Choosing moments to bound the energy of a seven-site cluster with 12 bonds in the attractive Hubbard model

The seven sites have one orbital each, and the 12 bonds are 1–2–3–4, 5–6, 1–4, 1–5, 1–7, 2–4, 2–5, 2–7, 3–5 and 3–6. The Hamiltonian is H = −Σ tᵢⱼhᵢⱼ + U Σ nᵢ↑nᵢ↓, where hᵢⱼ = Σσ (c†ᵢσ cⱼσ + h.c.) hops along a bond. The hopping tᵢⱼ is 0.3 on 2–4, and 1 on the other bonds, with U = −6.

E₀ is the lowest energy of this finite lattice model with six electrons. Which of nine families of constraints raise a lower bound on it most?

Bounds are rounded outwards (lower ones down, upper ones up), and in the table of candidates, shares between 1.5% and 2% are rounded down. Unless stated otherwise, gaps and percentages come from the printed numbers.

The one-electron levels are −3.469, −1.251, −0.324, 0.455, 0.640, 1.795 and 2.154, so six free electrons close a shell below a gap of 0.779, at a total of −10.09. With the interaction, the best determinant found gives E₀ ≤ −21.0196, and a Lanczos vector of spin 0 over 1225 determinants gives E₀ ≤ −22.0619. Their difference, 1.0423, serves as the correlation energy.

A ground state makes the matrix ⟨A†B⟩ positive semidefinite for A, B in any list of operators, and has ⟨A†(Σnᵢ − 6)⟩ = 0, so the least ⟨H⟩ under these conditions is a lower bound. The first list has 1, cᵢσ, nᵢ, nᵢ↑nᵢ↓, cᵢ↑cᵢ↓, the spins Sᵢ and their adjoints. Averaging over spin rotations leaves 161 unknown moments, and the bound is −28.0868, which up to rounding is the free value plus U for three pairs. No state has the optimal moments found. They make site 1 empty, single and double with probabilities p₀ = 0.641, p₁ = 0.000 and p₂ = 0.359, for which Cauchy–Schwarz limits √(⟨h₁₂⟩² + ⟨h₁₄⟩² + ⟨h₁₅⟩² + ⟨h₁₇⟩²) to √(8p₁)(√p₀ + √p₂) = 0.00, yet they have √(1.110² + 0.821² + 0.250² + 1.190²) = 1.84.

At site 4 the equations of motion are
  [c₄↑, H] = −c₁↑ − 0.3c₂↑ − c₃↑ − 6n₄↓c₄↑,
  [n₄↓c₄↑, H] = −6n₄↓c₄↑ − (n₄↓c₁↑ − S⁻₄c₁↓ + c†₁↓c₄↑c₄↓) − 0.3(n₄↓c₂↑ − S⁻₄c₂↓ + c†₂↓c₄↑c₄↓) − (n₄↓c₃↑ − S⁻₄c₃↓ + c†₃↓c₄↑c₄↓).
They suggest some of these nine candidates, each taken together with adjoints, spin-rotated images and i ↔ j:
- Hubbard operators: nᵢ↓cᵢ↑ on the 7 sites
- hops: Σσ c†ᵢσ cⱼσ on the 12 bonds
- singlet pairs: cᵢ↑cⱼ↓ − cᵢ↓cⱼ↑ on the 12 bonds
- charge-dressed electrons: nᵢcⱼ↑ on the 12 bonds
- pair-dressed holes: c†ⱼ↓cᵢ↑cᵢ↓ on the 12 bonds
- exchange operators: Sᵢ·Sⱼ on the 12 bonds
- distant charge dressings: nᵢcₖ↑ on the 8 pairs i, k two bonds apart
- three-site density matrices: ρ ⪰ 0 on the 21 connected triples
- stationarity conditions: ⟨[H, A†B]⟩ = 0, true of any eigenstate, for A and B of the form cᵢ↑ or nᵢ↓cᵢ↑

Each round tries every candidate left. The table gives the share of the remaining gap that it closes, and the best is kept. A row ends when its family is kept. We stop after six rounds. Figures for sets whose bounds aren't printed use unrounded values.

candidate | round 1 | round 2 | round 3 | round 4 | round 5 | round 6
Hubbard operators | 86%
hops | 54% | 0% | <0.1% | 1% | 0% | <0.1%
singlet pairs | 0% | 0% | 0% | 0% | 0% | 0%
charge-dressed electrons | 0% | 42%
pair-dressed holes | 0% | 19% | 63%
exchange operators | 0% | 0% | 0% | 0% | 0% | 0.2%
distant charge dressings | 0% | 9% | 27% | 25%
three-site density matrices | 76% | 36% | 25% | 14% | 10%
stationarity conditions | 0% | 0.1% | 1% | 1.6% | 1% | 2%

round | added | moments | largest block | seconds for the kept set | E₀ ≥ | gap/correlation energy
1 | Hubbard operators | 224 | 14 | 0.06 | −22.9003 | 80%
2 | charge-dressed electrons | 631 | 38 | 0.3 | −22.5486 | 47%
3 | pair-dressed holes | 1295 | 62 | 1.3 | −22.2409 | 17%
4 | distant charge dressings | 1672 | 73 | 3.1 | −22.1958 | 13%
5 | three-site density matrices | 2575 | 73 | 11 | −22.1819 | 12%
6 | stationarity conditions | 2598 | 73 | 13 | −22.1792 | 11%

The charge-dressed electrons work together with the Hubbard operators: they raise the bound by under 0.001 in round 1, but by 0.3517 in round 2. Once the Hubbard operators are in, the gain from three-site density matrices falls from 4.575 to 0.301. Leaving one family out of the final set multiplies its gap by 1.67 (Hubbard operators), 2.3 (charge-dressed electrons), 2.4 (pair-dressed holes), 1.27 (distant charge dressings), 1.13 (three-site density matrices) and 1.02 (stationarity conditions).

Here are some uncertified moments of the optima found, beside the trial state's. Spin correlations are left out where the energy needn't fix them yet.

moment | round 1 | round 2 | round 6 | trial state
⟨n₁⟩ | 0.883 | 0.774 | 0.702 | 0.665
⟨n₂⟩ | 0.669 | 0.622 | 0.606 | 0.603
⟨n₃⟩ | 0.886 | 0.799 | 0.729 | 0.690
⟨n₄⟩ | 1.022 | 1.265 | 1.451 | 1.554
⟨n₅⟩ | 0.773 | 0.751 | 0.723 | 0.737
⟨n₁↑n₁↓⟩ | 0.363 | 0.305 | 0.266 | 0.248
⟨n₂↑n₂↓⟩ | 0.253 | 0.226 | 0.217 | 0.214
⟨n₃↑n₃↓⟩ | 0.363 | 0.317 | 0.279 | 0.259
⟨n₄↑n₄↓⟩ | 0.469 | 0.586 | 0.680 | 0.734
⟨n₅↑n₅↓⟩ | 0.308 | 0.291 | 0.274 | 0.279
⟨h₁₂⟩ | 0.707 | 0.694 | 0.732 | 0.730
⟨h₁₄⟩ | 0.665 | 0.641 | 0.563 | 0.534
⟨h₁₅⟩ | 0.532 | 0.525 | 0.406 | 0.386
⟨h₁₇⟩ | 0.812 | 0.758 | 0.805 | 0.808
⟨h₂₃⟩ | 0.547 | 0.532 | 0.409 | 0.388
⟨S₁·S₂⟩ | – | – | −0.041 | −0.038
⟨S₁·S₄⟩ | – | – | −0.025 | −0.023
⟨S₁·S₅⟩ | – | – | −0.019 | −0.015
⟨S₁·S₇⟩ | – | – | −0.044 | −0.043

The mean occupations per one-electron orbital, each rounded on its own, are:

level | round 1 | round 2 | round 6 | trial state
−3.469 | 1.895 | 1.839 | 1.780 | 1.772
−1.251 | 1.558 | 1.473 | 1.502 | 1.468
−0.324 | 1.161 | 1.351 | 1.490 | 1.553
0.455 | 0.585 | 0.539 | 0.385 | 0.364
0.640 | 0.494 | 0.499 | 0.427 | 0.407
1.795 | 0.151 | 0.143 | 0.190 | 0.191
2.154 | 0.156 | 0.157 | 0.227 | 0.245

With the multipliers checked in interval arithmetic, the families kept give −22.1792 ≤ E₀ ≤ −22.0619. For other values of U, here is the bracket with the first list and Hubbard operators, and the share of it that one more family closes.

U | −8 | −2 | 1 | 2 | 4 | 8 | 16
E₀ ≤ | −27.209 | −13.325 | −8.784 | −7.706 | −6.258 | −4.956 | −4.025
E₀ ≥ | −28.095 | −13.609 | −8.946 | −8.266 | −7.391 | −6.390 | −5.481
hops | 0% | 0% | 0% | 0% | 0% | 0% | 0%
singlet pairs | 0% | 0% | 0% | 0% | 0% | <0.1% | 0.1%
charge-dressed electrons | 43% | 47% | 46% | 26% | 15% | 14% | 20%
pair-dressed holes | 18% | 28% | 26% | 14% | 6% | 4% | 3%
exchange operators | 0% | 0% | 0% | 0% | 0% | 0% | 0%
distant charge dressings | 6% | 19% | 13% | 8% | 7% | 9% | 12%
three-site density matrices | 39% | 36% | 49% | 51% | 40% | 45% | 54%
stationarity conditions | <0.1% | 0.3% | 1% | 0.2% | 0.1% | 0.2% | 0.4%